First hole band in a continuum model of alternately twisted trilayer MoTe₂ at 4.5°

Take a moiré period of 4.5 nm and a mass of 0.6 mₑ, rounded so that a wave p = (h, j), in reciprocal vectors 60° apart, costs 165|p|² = 165(h² + hj + j²) meV. Summing over g = (1, 0), (−1, 1), (0, −1), and with illustrative couplings, one valley's holes see −16 Σ cos(g·r + 145°) in layer 1, −32 Σ cos(g·r − 145°) in layer 2 and −16 Σ cos(g·r + 145°) in layer 3. Tunnelling out of layer 2 multiplies by −6 Σ exp(iq·r), over q = (−1/3, −1/3), (2/3, −1/3), (−1/3, 2/3). Bloch vector k has p = k + G + K in layers 1 and 3 and k + G − K in layer 2, with K = (1/3, 1/3). G is any reciprocal vector. With bands E₁(k) ≤ E₂(k) ≤ …, bound the first one's width W and the gap Δ = min E₂ − max E₁, and test whether the band is topological.

Bounds not marked as approximate are rounded outwards (lower ones down, upper ones up), scaled squared distances up and margins down. Percentages and bounds on W and Δ come from the printed numbers.

The potential is at least −87.1 and the tunnelling at most 25.5 in norm, so H ≥ 165|p|² − 112.6. Using that on the waves beyond a cutoff, in the Schur complement, gives a lower matrix to set against Ritz's. At Γ and ±K, combine each wave with its turns by 120°, which takes (1, 0) to (−1, 1), and by 240°, weighted by 1, ωᵐ and ω²ᵐ, with ω = exp(2πi/3). H conserves this rotation index m, and the waves with |p|² ≤ 1/3 give these small matrices:

k | m | layer: diagonal entry | size of coupling | lowest level ≤ | with more waves
Γ | 0 | 1: 55 − 16 cos 145° ≈ 68.11; 2: 55 − 32 cos 145° ≈ 81.21; 3: 55 − 16 cos 145° ≈ 68.11 | 12, 12 | 56.5 | [55.0, 55.1]
Γ | 1 | 1: 55 − 16 cos 265° ≈ 56.39; 2: 55 − 32 cos 265° ≈ 57.79; 3: 55 − 16 cos 265° ≈ 56.39 | 6, 6 | 48.6 | [46.9, 47.0]
Γ | 2 | 1: 55 − 16 cos 25° ≈ 40.50; 2: 55 − 32 cos 25° ≈ 26.00; 3: 55 − 16 cos 25° ≈ 40.50 | 6, 6 | 22.1 | [17.6, 17.7]
K | 0 | 1: 55 − 16 cos 145° ≈ 68.11; 2: 0; 3: 55 − 16 cos 145° ≈ 68.11 | 6√3, 6√3 | −3.0 | [−11.7, −11.6]
K | 1 | 1: 55 − 16 cos 25° ≈ 40.50; 3: 55 − 16 cos 25° ≈ 40.50 | 0 | 40.5 | [38.0, 38.1]
K | 2 | 1: 55 − 16 cos 265° ≈ 56.39; 3: 55 − 16 cos 265° ≈ 56.39 | 0 | 56.4 | [54.6, 54.7]
−K | 0 | 1: 0; 2: 55 − 32 cos 145° ≈ 81.21; 3: 0 | 6√3, 6√3 | −2.5 | [−4.7, −4.6]
−K | 1 | 2: 55 − 32 cos 25° ≈ 26.00 | – | 26.0 | [19.2, 19.3]
−K | 2 | 2: 55 − 32 cos 265° ≈ 57.79 | – | 57.8 | [54.8, 54.9]

In the whole zone |k| ≤ 1/√3, and one lower matrix serves for all levels below 40 if the omitted waves lie higher:

waves | omitted waves at least | upper − lower for E₁ and E₂ at the corners
36 | 165(√(13/3) − 1/√3)² − 112.6 ≈ 261 | up to about 0.20
63 | 165(√(19/3) − 1/√3)² − 112.6 ≈ 508 | up to about 0.011

The rotations and a mirror with complex conjugation leave 1/6 of the zone, a triangle with corners Γ = (0, 0), K′ = (2/3, −1/3) and K = (1/3, 1/3) (K′ is equivalent to −K). Cut it into cells, and let μ ≤ E₁ be the lower matrix's least eigenvalue. For any point c, μ − 165|k − c|² is concave in k, so its least value at the corners bounds the whole cell. With rounded entries, four triangles give E₁ ≥ −15.1:

corners | μ there | c | 165 × squared distance to c | least difference
Γ, (1/3, −1/6), (1/6, 1/6) | 17.6, 6.9, −0.4 | (0.21, 0.09) | 11.8, 8.2, 0.8 | −1.3
(1/6, 1/6), (1/3, −1/6), K | −0.4, 6.9, −11.7 | (0.33, 0.2) | 5.5, 22.0, 3.1 | −15.1
(1/3, −1/6), (1/2, 0), K | 6.9, −1.5, −11.7 | (0.33, 0.2) | 22.0, 5.8, 3.1 | −15.1
(1/3, −1/6), K′, (1/2, 0) | 6.9, −4.7, −1.5 | (0.6, −0.21) | 10.2, 1.9, 5.5 | −7.0

From above, freeze each cell's lowest state at its centre. Its energy is convex in k, so the corners prove E₁ ≤ 24.1:

corners | frozen state's energy there
Γ, (1/6, −1/12), (1/6, 1/6) | 24.1, 17.9, 6.7
(1/6, −1/12), (1/3, −1/6), (1/6, 1/6) | 17.9, 14.4, 6.6
(1/6, 1/6), (1/3, −1/6), K | 0.1, 23.2, −8.8
(1/3, −1/6), K′, K | 12.8, 13.9, 13.9

E₂ is bounded from below like E₁, after adding to the lower matrix a large multiple of the projector on the centre's lowest state, which has rank one. Conversely, E₁ ≤ −11.646 at K, E₁ ≥ 17.661 at Γ and E₂ ≤ −2.381 at K′, so Δ ≤ −20.042 and W ≥ 29.307. The slack is the distance to that, as a share of it. Now bisect the worst cell repeatedly, each half keeping its parent's bound if that is better. Here the corner values and distances aren't rounded.

triangles, at most | min E₁ ≥ | max E₁ ≤ | min E₂ ≥ | W ≤ | slack | time
4 | −14.8 | 24.1 | −3.5 | 38.9 | 33% | 0.1 s
16 | −11.66 | 17.84 | −2.39 | 29.50 | 0.66% | 0.6 s
64 | −11.654 | 17.664 | −2.382 | 29.318 | 0.038% | 0.98 s

So 29.307 ≤ W ≤ 29.318 and −20.046 ≤ Δ ≤ −20.042 meV. The bands overlap in energy, so these bounds don't show that band 1 is separate, or decide its Chern number.

As the tunnelling varies from its 6 meV, these are the lowest state's m and the least margin by which it lies below the next:

tunnelling | Γ | K | −K
2 | 2, by 19 | 0, by 48 | 0, by 0.26
5 | 2, by 20 | 0, by 49 | 0, by 1.6
12 | 2, by 25 | 0, by 52 | 0, by 8.7
30 | 0, by 0.46 | 0, by 66 | 0, by 43

So bands 1 and 2 touch at Γ between 12 and 30.